The first gap of a non-separable three-dimensional optical lattice, without searching the zone

An atom in the infinite continuum has H = −(∂x² + ∂y² + 2∂z²) + V, of period 2π in each coordinate, with

V = −C₁ − C₂ − 1.5 C₃ + C₄
C₁ = cos x
C₂ = cos y
C₃ = cos z
C₄ = cos x cos y cos z

All quantities are dimensionless, and Eₙ(k) is the nth Bloch level. Bound Δ = min E₂(k) − max E₁(k).

Bounds are rounded outwards (lower ones down, upper ones up). Percentages and bounds on Δ come from the printed numbers.

First compare with separable potentials. For factors in [−1, 1], a product falls short of 1 by at most the sum of their shortfalls, and is at most the mean of their squares. Both bounds are exact at the origin:

−2 + cos x + cos y + cos z ≤ C₄ ≤ 1/2 + (1/6) cos 2x + (1/6) cos 2y + (1/6) cos 2z
V ≥ V₋ = −2 − 0.5 cos z
V ≤ V₊ = 0.5 − cos x + (1/6) cos 2x − cos y + (1/6) cos 2y − 1.5 cos z + (1/6) cos 2z

Their bands are sums of one-dimensional bands, whose edges are periodic or antiperiodic levels. Leaving out the constants:

axis | V₋: band 1 starts above | V₋: band 2 starts above | V₊: band 1 ends below
x | 0.000 | 0.250 | −0.317
y | 0.000 | 0.250 | −0.317
z | −0.061 | 0.733 | −0.341

So E₁ ≤ 0.5 − 0.317 − 0.317 − 0.341 = −0.475 and, exciting along x, E₂ ≥ −2 + 0.25 − 0.061 = −1.811. These bounds overlap, so they don't decide whether there is a gap.

Next put walls at x, y, z = ±π. Every Bloch state is allowed by free (Neumann) walls, and every state within hard (Dirichlet) walls obeys any Bloch condition. So at all k, E₂ is at least the second free level N₂, and E₁ at most the first hard level D₁. The box's states separate by parity. Term by term V ≥ −(1×1 + 1×1 + 1.5×1 + 1×1) = −4.5, and subdividing the cell proves V ≥ v = −2.51.

The factor cosⁿ(x/2) vanishes on the walls, and has ⟨−∂x²⟩ = n²/(8n − 4) and ⟨cos hx⟩ = n!²/[(n − h)!(n + h)!]. The product with n = 2, 2 and 2 has kinetic energy 1/3 + 1/3 + 2/3, and ⟨C₁⟩ = 2/3, ⟨C₂⟩ = 2/3, ⟨C₃⟩ = 2/3 and ⟨C₄⟩ = 8/27. So D₁ ≤ −0.703.

N₂ is the least of the second all-even free level and the other parities' lowest ones.

In large bases of sines and cosines, Ritz's method and a Schur complement, with V ≥ −2.51 on the omitted functions, give:

walls | first function | its energy | lowest level | second level
free | 1 | 0 | [−1.082, −1.081] | [0.161, 0.162]
free | sin(z/2) | 1.25 | [0.194, 0.195] | –
free | sin(y/2) | 0.75 | [−0.34821, −0.34820] | –
free | sin(x/2) | 0.75 | [−0.34821, −0.34820] | –
free | sin(y/2) sin(z/2) | 2 | [1.307, 1.308] | –
free | sin(x/2) sin(z/2) | 2 | [1.307, 1.308] | –
free | sin(x/2) sin(y/2) | 1.5 | [0.718, 0.719] | –
free | sin(x/2) sin(y/2) sin(z/2) | 2.625 | [2.255, 2.256] | –
hard | cos(x/2) cos(y/2) cos(z/2) | −0.625 | [−0.80576, −0.80575] | –

So N₂ ≥ −0.34821, from the sin(x/2) level, D₁ ≤ −0.80575, and Δ ≥ 0.45754. Conversely, E₂ ≤ −0.34820 at k = (1/2, 0, 0) and E₁ ≥ −0.80576 at (1/2, 1/2, 1/2), so Δ ≤ 0.45756. Reflected in the walls, a box's states are Bloch states, and here the walls lose nothing within the precision. Smaller bases, with at least one function for each level, fall short of that upper bound on Δ as follows.

kinetic energy up to | free functions | N₂ ≥ | D₁ ≤ | Δ ≥ | relative shortfall | time
1 | 10 | −1.64 | −0.62 | −1.02 | 323% | 35 ms
2.5 | 26 | −0.78 | −0.62 | −0.16 | 135% | 87 ms
5 | 59 | −0.362 | −0.802 | 0.440 | 3.8% | 30 ms
10 | 138 | −0.34845 | −0.80514 | 0.45669 | 0.19% | 38 ms
20 | 343 | −0.34821 | −0.80575 | 0.45754 | 0.0044% | 0.1 s

Moving one pair of walls to 0 and 2π gives N₂ ≥ −1.027 and D₁ ≤ −0.238 for x; N₂ ≥ −1.027 and D₁ ≤ −0.238 for y; N₂ ≥ −0.942 and D₁ ≤ 0.238 for z. Each of these fails to separate the bands.